Randomly cut springs in a harmonic checkerboard lattice: the zero-point energy

Atoms of mass 1 on the infinite checkerboard lattice (a square lattice with both diagonals in every second square) have one displacement x each. A site has 4 square bonds and 2 diagonal bonds. A bond costs ½K(x_i − x_j)², with K = 1 (square) and 3 (diagonal). Independently, with probability 1/4, each square bond is removed.
Bound the quantum ground-state energy per atom, e, with ħ = 1.

Bounds and ranges, including those in percent, are rounded outwards (lower ends down, upper ends up). Gaps and other percentages come from the printed bounds.

Let ξ = 1 or 0 be the factor on a square bond's stiffness, so that ξ_k = ⟨ξᵏ⟩ = 3/4 for every k ≥ 1. With D the force-constant matrix in mass-weighted coordinates, e = ½ tr √D per atom. This is 1.52176 to 1.52179 if every ξ = 1, and 1.10228 to 1.10286 if every ξ = 0. It is jointly concave in the ξ's and, as a trace norm, jointly convex in their square roots. By Jensen's inequality, the uniform crystal with ξ = 3/4 gives e ≤ 1.4377, and that with ξ = 9/16 = ⟨√ξ⟩² gives e ≥ 1.3694. Raising one ξ lowers D^(−1/2), and with it the slope of e in any other, so e is also concave in the probability. Two pure domains thus give e ≥ 3/4 × 1.52176 + 1/4 × 1.10228 ≥ 1.4168.

At most μ₀ = 1 mode per atom can have ω > 0. The moments μ_k = tr Dᵏ per atom are sums over closed walks on the springs. Staying on one has the weight K(1/m_i + 1/m_j), and stepping to another at the same atom ±K/m. Using one square bond j times brings a factor ξ_j:
μ₁ = 6 + 4ξ₁ = 9
μ₂ = 54 + 48ξ₁ + 8ξ₂ + 12ξ₁² = 411/4
μ₃ = 540 + 648ξ₁ + 144ξ₂ + 180ξ₁² + 16ξ₃ + 72ξ₁ξ₂ + 24ξ₁³ = 10383/8
μ₄ = 5670 + 8640ξ₁ + 2304ξ₂ + 3240ξ₁² + 384ξ₃ + 1536ξ₁ξ₂ + 192ξ₁³ + 32ξ₄ + 192ξ₁ξ₃ + 108ξ₂² + 312ξ₁²ξ₂ + 32ξ₁⁴ = 17268

Now 2e sums ω over the modes, and μ_k sums ω²ᵏ. By Hölder's inequality, e ≤ ½√(μ₀μ₁) ≤ 1.5000 and e ≥ ½√(μ₁³/μ₂) ≥ 1.3318. Polynomials that are nonnegative for ω ≥ 0 and have no odd power beyond ω, summed over the modes, do better:
(ω − 2)²(ω − 4)²(ω² + 12ω + 44) = ω⁶ − 48ω⁴ + 1200ω² − 3456ω + 2816 ≥ 0, so 6912e ≤ 2816μ₀ + 1200μ₁ − 48μ₂ + μ₃, or e ≤ 1.4442.
ω(ω − 3)²(ω − 4)²(61ω³ + 854ω² + 4309ω + 8232) = 61ω⁸ − 3194ω⁶ + 64621ω⁴ − 762480ω² + 1185408ω ≥ 0, so 2370816e ≥ 762480μ₁ − 64621μ₂ + 3194μ₃ − 61μ₄, or e ≥ 1.3980.

Such polynomials with n double roots need the moments up to μ_2n, and the best roots are Gauss nodes. The moments are exact, from an expansion in the fluctuations of ξ with the listed number of terms.
n | μ_2n/μ_(2n−1) | terms | e ≥ | e ≤ | gap/upper bound | seconds from n − 1 to n
2 | 13.3 | 137 | 1.409 | 1.442 | 2.3% | 0.002
3 | 14.0 | 1085 | 1.4256 | 1.4355 | 0.69% | 0.006
4 | 14.4 | 8192 | 1.4297 | 1.4342 | 0.31% | 0.03
5 | 14.6 | 59708 | 1.43122 | 1.43358 | 0.16% | 0.2
6 | 14.8 | 426784 | 1.43192 | 1.43333 | 0.098% | 2
7 | 14.9 | 3007593 | 1.43229 | 1.43320 | 0.063% | 21
In all, 1.43229 ≤ e ≤ 1.43320.

The random mixture lies 1.07% to 1.16% above two pure domains. At other probabilities, with n = 6:
probability | μ₁ | μ₂ | e ≥ | e ≤ | excess over domains
0.1 | 9.6 | 114.12 | 1.48597 | 1.48729 | 0.41% to 0.51%
0.5 | 8 | 85 | 1.33605 | 1.33764 | 1.8% to 2.0%
0.75 | 7 | 68.75 | 1.22914 | 1.23170 | 1.7% to 2.1%
0.9 | 6.4 | 59.72 | 1.1550 | 1.1601 | 0.8% to 1.4%